Pairing the squares of a quadratic Hamiltonian

A particle in the plane has coordinates x, y and momenta p, q, with [x, p] = [y, q] = i. Find the lowest energy E₀ of H = (p − y)² + (2x + y + q)² + (3x)² + (y − 2x)².

E₀ is rounded down, and the product state's energy is rounded up. Percentages come from the rounded numbers as printed.

Number the squared operators in order, with [Lⱼ, Lₖ] = icⱼₖ. Then Lⱼ² + Lₖ² ≥ |cⱼₖ|, the difference being (Lⱼ ± iLₖ)†(Lⱼ ± iLₖ). The pairings give
  c₁₂ = −2 − 1 = −3 and c₃₄ = 0: H ≥ 3
  c₁₃ = −3 and c₄₂ = 1: H ≥ 4
  c₁₄ = 2 and c₂₃ = 0: H ≥ 2

Rotating L₂, L₃ and L₄ keeps H, and turns the first pairing's bound into n·(e ± b) for any unit vector n, where e and b are the two columns above. A rotation of all four makes two pairs that commute with each other, so the best n is sharp. Here e + b = (−3, −2, 2) and e − b = (−3, −4, 2), with squared lengths 17 and 29. So E₀ = √29 > 5.385.

With symmetrized products, H = 17x² + 4xq + 3y² − 2yp + 2yq + p² + q². The best centred product state has √(17·1) + √(3·1 − 1²) = √17 + √2 < 5.538, which is 2.8% too high, while the best plain pairing, 4, is 26% too low.